Free energy of the Ising model with four-spin terms on the square-centred square–octagon lattice

The infinite square-centred square–octagon lattice has sites A to E in each cell (x,y). The bonds are A–B, A–C, A–D, A–E(0,−1), B–C, B–D(−1,0), B–E, C–D, C–E, D–E and their translates, where a bare letter means cell 0. Each site has a spin + or −, and δᵢⱼ is 1 for equal spins and 0 otherwise. Likewise tᵢⱼₖₗ = 1 marks four spins whose product is +. The Boltzmann weight has a factor (1/2)^δᵢⱼ for each bond and 2^(tᵢⱼₖₗ) for each set of four sites that form a ring of bonds. Z sums these weights on a box of N sites with free boundaries. Bound p = lim (ln Z)/N, which is −βf per site.

Bounds are rounded outwards (lower ones down, upper ones up), and the gaps between them come from the printed numbers.

Label sublattices by x + y mod 2, and give the states +, − independent probabilities (4/5, 1/5) on A₀, B₁, D₁ and E₀; (1/5, 4/5) on A₁, B₀, D₀ and E₁; (1/2, 1/2) on C. By Gibbs–Bogoliubov, p is at least any state's entropy plus its mean log weight, here 0.53895 + (98/125) ln(1/2) + 0.51296 ln 2, so p ≥ 0.3510.

Order the sites by y, then x, then letter, and write the weight as a product of one factor W per site, which depends on that site and on a few earlier ones, its shield. Summing over the last site turns its W into a number R(shield), and so on backwards, so each site multiplies Z by between min R and max R. Moving a positive factor from some sites in one W to their translates in another leaves p unchanged, and can make R more even. Each site is numbered 0, and its shield 1, 2, … is the first k of its list, but always includes those before the semicolon, with which it interacts.
A: E(0,−1); D(−1,0), E(1,−1), E(−1,0), E(2,−1), E(3,−1), E(−2,0), E(4,−1), E(−3,0), E(5,−1)
B: A, D(−1,0); E(1,−1), E(−1,0), E(2,−1), E(−2,0), E(3,−1), E(−3,0), E(4,−1), E(−4,0)
C: B, A; E(1,−1), E(−1,0), E(2,−1), E(−2,0), E(3,−1), E(−3,0), E(4,−1), E(−4,0)
D: C, B, A; E(1,−1), E(2,−1), E(−1,0), E(3,−1), E(−2,0), E(4,−1), E(−3,0)
E: D, C, B, A; E(−1,0), E(−2,0), E(1,−1), E(2,−1), E(−3,0), E(3,−1)
Shield states are listed up to reversing all spins.

With nothing moved, only the sites that interact with site 0 matter.
A: W = (1/2)^δ₀₁, and R = 1/2 + 1 = 3/2 always.
B: W = (1/2)^(δ₀₁ + δ₀₂), so R(++) = 1/4 + 1 = 5/4, R(+−) = 2×1/2 = 1.
C: W = (1/2)^(δ₀₁ + δ₀₂), so R(++) = 1/4 + 1 = 5/4, R(+−) = 2×1/2 = 1.
D: W = (1/2)^(−t₀₁₂₃ + δ₀₁ + δ₀₃), so R(+++) = R(++−) = R(+−−) = 1/2 + 1 = 3/2, R(+−+) = 1/4 + 2 = 9/4.
E: W = (1/2)^(−t₀₁₂₃ − t₀₁₂₄ − t₀₁₃₄ − t₀₂₃₄ + δ₀₁ + δ₀₂ + δ₀₃), so R(+++−) = 1/4 + 8 = 33/4, R(++−+) = R(+−++) = R(+−−−) = 1/2 + 4 = 9/2, and otherwise R = 3.
Hence 3/2 × 1 × 1 × 3/2 × 3 ≤ e^(5p) ≤ 3/2 × 5/4 × 5/4 × 9/4 × 33/4, and 0.381 ≤ p ≤ 0.755.

At k = 1, move factors from 1,2 of C to 0,1 of B; 1,3 of D to 0,2 of C; 3,4 of E to 0,1 of B; 2,3 of E to 0,1 of C; 2,4 of E to 0,2 of C; 1,2 of E to 0,1 of D; 1,3 of E to 0,2 of D; 1,4 of E to 0,3 of D and 1,2,3,4 of E to 0,1,2,3 of D.
A: W = (1/2)^δ₀₁, and R = 1/2 + 1 = 3/2 always.
B: W = (1/2)^(δ₀₁ + δ₀₂) · (6/5)^δ₀₁ · (6/7)^δ₀₁, so R(++) = 9/35 + 1 = 44/35, R(+−) = 18/35 + 1/2 = 71/70.
C: W = (1/2)^(δ₀₁ + δ₀₂) · (5/6)^δ₁₂ · (8/7)^δ₀₂ · (7/6)^(δ₀₁ − δ₀₂), so R(++) = 5/21 + 5/6 = 15/14, R(+−) = 7/12 + 24/49 = 631/588.
D: W = (1/2)^(−t₀₁₂₃ + δ₀₁ + δ₀₃) · (7/8)^δ₁₃ · (7/6)^(δ₀₁ + δ₀₂ − δ₀₃) · (4/7)^(t₀₁₂₃), so R(+++) = R(+−−) = 0.292 + 0.875 = 1.167, R(++−) = 0.6806 + 0.4898 ≈ 1.170, R(+−+) = 0.21875 + 1.16667 ≈ 1.385.
E: W = (1/2)^(−t₀₁₂₃ − t₀₁₂₄ − t₀₁₃₄ − t₀₂₃₄ + δ₀₁ + δ₀₂ + δ₀₃) · (7/6)^(−δ₁₂ − δ₁₃ + δ₁₄ − δ₂₃ + δ₂₄ + δ₃₄) · (7/4)^(t₁₂₃₄), so R(+++−) = 54/343 + 1728/343 = 1782/343, and otherwise R = 21/4.
Hence, rounding outwards, 3/2 × 71/70 × 15/14 × 1.166 × 1782/343 ≤ e^(5p) ≤ 3/2 × 44/35 × 631/588 × 1.386 × 21/4, and 0.457 ≤ p ≤ 0.538.

Next, arbitrary moved factors are optimized for each side separately, the lower one by a local search. The upper bound is then the Markov entropy decomposition, which replaces the entropy per site by that of a site given its shield. Gaps are relative to Δ = p − 0.3466, the gain over uniformly random states, which is 0.147 at the midpoint of the best bounds.
k | shield states | p ≥ | p ≤ | gap/Δ | time
1 | 17 | 0.468 | 0.517 | 33% | 0.09 s
2 | 18 | 0.485 | 0.502 | 12% | 0.08 s
3 | 24 | 0.485 | 0.502 | 12% | 0.08 s
4 | 40 | 0.4929 | 0.4949 | 1.4% | 0.1 s
6 | 160 | 0.49378 | 0.49397 | 0.13% | 0.2 s
8 | 640 | 0.493866 | 0.493879 | 0.0088% | 0.7 s
10 | 2,560 | 0.49387175 | 0.49387273 | 0.00067% | 15 s

At k = 6, the upper bound is 0.755 with nothing moved, no better with one-site factors, 0.5223 with pairs, no better with triples and 0.49397 with four-site factors, as with all factors.

The local distribution that attains the k = 10 upper bound has, uncertified, ⟨δᵢⱼ⟩ = 0.359 and ⟨tᵢⱼₖₗ⟩ = 0.590, against 0.392 and 0.513 in the product state. With the weight 2^(tᵢⱼₖₗ) changed to w^(tᵢⱼₖₗ), w = 1000/501 gives p ≤ 0.49269302 and w = 501/250 gives p ≤ 0.49505260. As p is convex in ln w, with slope ⟨tᵢⱼₖₗ⟩, chords to p ≥ 0.49387175 prove 0.5899 ≤ ⟨tᵢⱼₖₗ⟩ ≤ 0.5911, averaged over rings.